IMS localization for a quartic double well

(a) A particle on the line has H = −d²/dx² + V with V = x⁴/4 − x³/4 − 2x² (ħ²/2m = 1). E₀ is its lowest energy. Bound E₀ from below by treating each well separately.
(b) As in (a), with V = x⁴ − x³/4 − 8x².
(c) As in (a), with V = 2x⁴ − x³/4 − 16x².

Bounds are rounded outwards (lower ones down, upper ones up), and the cost α′² is rounded up. Gaps and percentages come from the rounded numbers as printed.

(a) Let J₊ = sin α and J₋ = cos α, where α rises linearly from 0 to π/2 across |x| < L. Then H = ΣJ(H − α′²)J. On each piece, −d²/dx² ≥ W′ − W² can use its own W; put U = V + W′ − W². With L = 1, the cost inside is α′² = π²/16 < 5/8.

Right piece. W = x²/2 − 7x/20 − 9/5 gives U = x³/10 − 129x²/400 − 13x/50 − 359/100. For x = 1 + t with t ≥ 0, U = t³/10 − 9t²/400 − 121t/200 − 1629/400, and
  U + 47/10 = t³/10 − 9t²/400 − 121t/200 + 251/400 = (t − 3/2)²(t/10 + 111/400) + t/400 + 1/320 ≥ 0
For |x| ≤ 1,
  U + 163/40 = x³/10 − 129x²/400 − 13x/50 + 97/200 = (1 − x)[(x + 1)(129/400 − x/10) + 4/25] + 1/400 ≥ 0
The piece's bound is min(−47/10, −163/40 − 5/8) = −47/10.

Left piece. W = 0 gives U = x⁴/4 − x³/4 − 2x². For x = −1 − t with t ≥ 0, U = t⁴/4 + 5t³/4 + t²/4 − 9t/4 − 3/2, and
  U + 5/2 = t⁴/4 + 5t³/4 + t²/4 − 9t/4 + 1 = (t − 2/3)²(t²/4 + 19t/12 + 9/4) + 5t/108 ≥ 0
For |x| ≤ 1,
  U + 2 = x⁴/4 − x³/4 − 2x² + 2 = (1 − x)[(x + 1)[(x + 1)(1/2 − x/4) + 5/4] + 1/4] ≥ 0
The piece's bound is min(−5/2, −2 − 5/8) = −21/8. Hence E₀ ≥ −47/10 = −4.7.

Upper bound. The mean energy of any trial state is at least E₀. Take ψ = φ = e^(−(x − 9/4)²), so that ψ′/φ = 9/2 − 2x. Averaging over the normalized φ², x is Gaussian with mean 9/4 and variance 1/4, so ⟨x⟩ = 9/4, ⟨x²⟩ = 85/16, ⟨x³⟩ = 837/64 and ⟨x⁴⟩ = 8553/256. Then
  kinetic = ⟨4x² − 18x + 81/4⟩ = 85/4 − 81/2 + 81/4 = 1
  potential = ⟨x⁴/4 − x³/4 − 2x²⟩ = 8553/1024 − 837/256 − 85/8 = −5675/1024
and E₀ ≤ 1 − 5675/1024 = −4651/1024 < −4.541.

So −4.700 ≤ E₀ ≤ −4.541, a gap of 7.5% of the zero-point energy (2.11). Numerically (uncertified) E₀ ≈ −4.5737. On the same scale the lower bound misses it by 6.0%, and the upper by 1.5%. One quadratic W for the whole line would reach about −4.574 (uncertified), so localizing gains nothing here.

(b) With L = 1, the cost inside is α′² = π²/16 < 5/8.

Right piece. W = x² − x/3 − 52/15 gives U = 5x³/12 − 53x²/45 − 14x/45 − 2779/225. For x = 1 + t with t ≥ 0, U = 5t³/12 + 13t²/180 − 17t/12 − 4027/300, and
  U + 359/25 = 5t³/12 + 13t²/180 − 17t/12 + 281/300 = (t − 1)²(5t/12 + 107/120) + (1/72)(t − 9/5)² ≥ 0
For |x| ≤ 1,
  U + 341/25 = 5x³/12 − 53x²/45 − 14x/45 + 58/45 = (x + 1)(1 − x)(53/45 − 5x/12) + (19x/180 + 1/9) ≥ 0
The piece's bound is min(−359/25, −341/25 − 5/8) = −359/25.

Left piece. W = −x² − x + 2 gives U = −9x³/4 − 5x² + 2x − 5. For x = −1 − t with t ≥ 0, U = 9t³/4 + 7t²/4 − 21t/4 − 39/4, and
  U + 71/6 = 9t³/4 + 7t²/4 − 21t/4 + 25/12 = (t − 2/3)²(9t/4 + 75/16) + t²/16 ≥ 0
For |x| ≤ 1,
  U + 41/4 = −9x³/4 − 5x² + 2x + 21/4 = (1 − x)[(x + 1)(9x/4 + 5) + 1/4] ≥ 0
The piece's bound is min(−71/6, −41/4 − 5/8) = −71/6. Hence E₀ ≥ −359/25 = −14.36.

Upper bound. Take ψ = φ = e^(−2(x − 2)²), so that ψ′/φ = 8 − 4x. Averaging over the normalized φ², x is Gaussian with mean 2 and variance 1/8, so ⟨x⟩ = 2, ⟨x²⟩ = 33/8, ⟨x³⟩ = 35/4 and ⟨x⁴⟩ = 1219/64. Then
  kinetic = ⟨16x² − 64x + 64⟩ = 66 − 128 + 64 = 2
  potential = ⟨x⁴ − x³/4 − 8x²⟩ = 1219/64 − 35/16 − 33 = −1033/64
and E₀ ≤ 2 − 1033/64 = −905/64 < −14.140.

So −14.360 ≤ E₀ ≤ −14.140, a gap of 5.5% of the zero-point energy (3.97). Numerically (uncertified) E₀ ≈ −14.1757. On the same scale the lower bound misses it by 4.6%, and the upper by 0.90%. One quadratic W for the whole line would reach about −16.079 (uncertified).

(c) With L = 1, the cost inside is α′² = π²/16 < 5/8.

Right piece. W = 141x²/100 − 3x/10 − 126/25 gives U = 119x⁴/10000 + 149x³/250 − 4693x²/2500 − 51x/250 − 32127/1250. For x = 1 + t with t ≥ 0, U = 119t⁴/10000 + 1609t³/2500 − 89t²/5000 − 5307t/2500 − 271749/10000, and
  U + 86/3 = (t − 1)²(119t²/10000 + 3337t/5000 + 901/10000) + (243/200)(t − 29/27)² ≥ 0
For |x| ≤ 1,
  U + 699/25 = (x + 1)[(1 − x)[(1 − x)(119x/10000 + 6079/10000) + 6287/5000] + 49/125] + 11/10000 ≥ 0
The piece's bound is min(−86/3, −699/25 − 5/8) = −86/3.

Left piece. W = 4 − x² gives U = x⁴ − x³/4 − 8x² − 2x − 16. For x = −1 − t with t ≥ 0, U = t⁴ + 17t³/4 − 5t²/4 − 37t/4 − 83/4, and
  U + 80/3 = t⁴ + 17t³/4 − 5t²/4 − 37t/4 + 71/12 = (t − 1)²(t² + 25t/4 + 7/8) + (75/8)(t − 11/15)² ≥ 0
For |x| ≤ 1,
  U + 101/4 = x⁴ − x³/4 − 8x² − 2x + 37/4 = (1 − x)[(x + 1)[(x + 1)(5/4 − x) + 23/4] + 9/4] ≥ 0
The piece's bound is min(−80/3, −101/4 − 5/8) = −80/3. Hence E₀ ≥ −86/3 > −28.667.

Upper bound. Take ψ = φ = e^(−11(x − 2)²/4), so that ψ′/φ = 11 − 11x/2. Averaging over the normalized φ², x is Gaussian with mean 2 and variance 1/11, so ⟨x⟩ = 2, ⟨x²⟩ = 45/11, ⟨x³⟩ = 94/11 and ⟨x⁴⟩ = 2203/121. Then
  kinetic = ⟨121x²/4 − 121x + 121⟩ = 495/4 − 242 + 121 = 11/4
  potential = ⟨2x⁴ − x³/4 − 16x²⟩ = 4406/121 − 47/22 − 720/11 = −7545/242
and E₀ ≤ 11/4 − 7545/242 = −13759/484 < −28.427.

So −28.667 ≤ E₀ ≤ −28.427, a gap of 4.3% of the zero-point energy (5.60). Numerically (uncertified) E₀ ≈ −28.4748. On the same scale the lower bound misses it by 3.4%, and the upper by 0.85%. One quadratic W for the whole line would reach about −32.008 (uncertified).